Cutting a C₂₂H₁₆ dianion with four hexagons into fragments: lower bounds in the extended Hubbard model

The neutral parent is C₂₂H₁₆, with the SMILES C=CC=Cc1cc2c3ccccc3ccc2c2ccccc12. Its 22 carbons, numbered in that order, have one π orbital each, and the 25 bonds are 1–2–…–22, 5–22, 7–16, 8–13 and 17–22. The Hamiltonian is H = −t Σ hᵢⱼ + U Σ nᵢ↑nᵢ↓ + V Σ (nᵢ − 1)(nⱼ − 1), where hᵢⱼ = Σσ (c†ᵢσ cⱼσ + h.c.) hops along a bond. Here t = 1, U = 12 and V = 1 on the bonds, so energies are in units of t.

We bound E₀, the lowest energy of this finite lattice model with 24 π electrons, using interacting pieces of at most six atoms.

Bounds are rounded outwards (lower ones down, upper ones up, after a tiny safety margin that can shift even round values). Gaps and percentages come from the printed numbers.

From above, the best determinant found, which breaks spin symmetry with |n↑ − n↓| up to 0.98, gives 17.131 and a matrix-product state of bond dimension 300 gives E₀ ≤ 14.292, with a hopping energy of −14.5. For a lower bound, put xᵢ = nᵢ − 1 and qᵢ = xᵢ²/2. Since Σxᵢ = 2, the on-site terms equal 12Σqᵢ + 12, and any multiple μ(Σxᵢ − 2) can be subtracted. If H is cut into pieces, E₀ is at least the sum of their lowest eigenvalues, each taken over all electron numbers N and spins S (Anderson's bound).

Start with the bonds. Each term is shared equally among those of the 25 pieces that contain it. Here μ = 5.4, which leaves a constant of 22.8. Like pieces share a row.

piece | how many | N, S | energy ≥
−h₁₂ + 12q₁ + 6q₂ − 5.4x₁ − 2.7x₂ + x₁x₂ | 1 | 3, 1/2 | −0.5612
−h₂₃ + 6(q₂ + q₃) − 2.7(x₂ + x₃) + x₂x₃ | 9 | 2, 0 | −0.7016
−h₄₅ + 6q₄ + 4q₅ − 2.7x₄ − 1.8x₅ + x₄x₅ | 9 | 2, 0 | −0.8535
−h₅,₂₂ + 4(q₅ + q₂₂) − 1.8(x₅ + x₂₂) + x₅x₂₂ | 6 | 2, 0 | −1.0001

So E₀ ≥ 22.8 − 0.5612 − 9×0.7016 − 9×0.8535 − 6×1.0001 = 2.2423. The pieces' ground states disagree: ⟨q₂⟩ is 0.055 in {2, 3} but 0.287 in {1, 2} (the trial state has 0.029). Moving a little of a term to the piece where it contributes the higher energy raises the sum.

The next table tunes the shares, then adds a free-electron piece that spans the whole graph (its minimum is −Σ|one-electron levels|), and then lets overlapping pieces trade terms Sᵢ·Sⱼ, xᵢxⱼ and longer hops that cancel in the sum. Each entry has its own tuned μ. A piece that lies inside a larger one is dropped. A linking piece is a bond that those rings miss, with its neighbours if that makes at most six.

pieces | how many | atoms in each | equal | tuned | free piece | trades | gap/hopping energy | seconds
bonds | 25 | 2 | 2.24 | 2.37 | 3.91 | 3.91 | 72% | 6.2
stars (an atom and its neighbours) | 21 | 3–4 | 9.75 | 11.27 | 11.27 | 11.30 | 21% | 17
connected triples | 35 | 3 | 8.52 | 9.59 | 9.59 | 9.66 | 32% | 25
hexagons with linking pieces | 7 | 4–6 | 11.61 | 12.25 | 12.25 | 12.28 | 14% | 42
connected sets of four | 58 | 4 | 9.13 | 11.79 | 11.79 | 11.88 | 17% | 360
bonds with all their neighbours | 24 | 4–6 | 10.39 | 12.28 | 12.28 | 12.45 | 13% | 160

For the bonds with all their neighbours, the three steps remove 48%, 0% and 4% of the equal shares' gap.

Here is a whole certificate on the hexagons with linking pieces, with the shares from the column “tuned” rounded. Here μ = 4.4, which leaves a constant of 20.8. One piece is left with no terms. A piece's slack is its mean in the trial state less its bound.

piece | copies | N, S | energy ≥ | slack
−(h₁₂ + h₂₃) − 0.6h₃₄ + 12(q₁ + q₂) + 8.8q₃ + 3.4q₄ − 4.4(x₁ + x₂) − 3.3x₃ − 1.5x₄ + x₁x₂ + x₂x₃ + 0.1x₃x₄ | 1 | 5, 1/2 | −0.816 | 0.088
−0.4(h₃₄ + h₅₆) − h₄₅ − 0.5h₅,₂₂ + 3.2q₃ + 8.6q₄ + 8.1q₅ + 1.5q₆ + 2.6q₂₂ − 1.1x₃ − 2.9x₄ − 3.1x₅ − 0.5x₆ − x₂₂ + 0.9x₃x₄ + x₄x₅ + 0.3x₅x₆ + 1.3x₅x₂₂ | 1 | 5, 1/2 | −0.799 | 0.222
−0.6h₅₆ − 0.5(h₅,₂₂ + h₇,₁₆) − (h₆₇ + h₁₆,₁₇) − 0.3h₁₇,₂₂ + 3.9q₅ + 10.5q₆ + 5.7q₇ + 6.6q₁₆ + 6.2q₁₇ + 3q₂₂ − 1.3x₅ − 3.9x₆ − 1.9x₇ − 2.4x₁₆ − 2.6x₁₇ − x₂₂ + 0.7x₅x₆ − 0.3x₅x₂₂ + x₆x₇ + x₁₆x₁₇ + 0.3x₇x₁₆ + 1.1x₁₇x₂₂ | 1 | 6, 0 | −1.639 | 0.721
−(h₇₈ + h₁₃,₁₄ + h₁₄,₁₅ + h₁₅,₁₆) − 0.5(h₇,₁₆ + h₈,₁₃) + 6.3q₇ + 6.5q₈ + 5.9q₁₃ + 12(q₁₄ + q₁₅) + 5.4q₁₆ − 2.5(x₇ + x₈) − 2.2x₁₃ − 4.4(x₁₄ + x₁₅) − 2x₁₆ + x₇x₈ + x₁₃x₁₄ + x₁₄x₁₅ + x₁₅x₁₆ + 0.7x₇x₁₆ + 0.8x₈x₁₃ | 1 | 7, 1/2 | −1.947 | 0.596
−(h₈₉ + h₉,₁₀ + h₁₀,₁₁ + h₁₁,₁₂ + h₁₂,₁₃) − 0.5h₈,₁₃ + 5.5q₈ + 12(q₉ + q₁₀ + q₁₁ + q₁₂) + 6.1q₁₃ − 1.9x₈ − 4.4(x₉ + x₁₀ + x₁₁ + x₁₂) − 2.2x₁₃ + x₈x₉ + x₉x₁₀ + x₁₀x₁₁ + x₁₁x₁₂ + x₁₂x₁₃ + 0.2x₈x₁₃ | 1 | 6, 0 | −1.701 | 0.273
−(h₁₇,₁₈ + h₁₈,₁₉ + h₁₉,₂₀ + h₂₀,₂₁ + h₂₁,₂₂) − 0.7h₁₇,₂₂ + 5.8q₁₇ + 12(q₁₈ + q₁₉ + q₂₀ + q₂₁) + 6.4q₂₂ − 1.8x₁₇ − 4.4(x₁₈ + x₁₉ + x₂₀ + x₂₁) − 2.4x₂₂ + x₁₇x₁₈ + x₁₈x₁₉ + x₁₉x₂₀ + x₂₀x₂₁ + x₂₁x₂₂ − 0.1x₁₇x₂₂ | 1 | 6, 0 | −1.743 | 0.237

So E₀ ≥ 20.8 − 0.816 − 0.799 − 1.639 − 1.947 − 1.701 − 1.743 = 12.155. The slacks add up to 2.137, which is this certificate's gap, and 34% of that lies in the piece on {5, 6, 7, 16, 17, 22}. The best entry in the table of all the cuts gives 12.45 ≤ E₀ ≤ 14.292.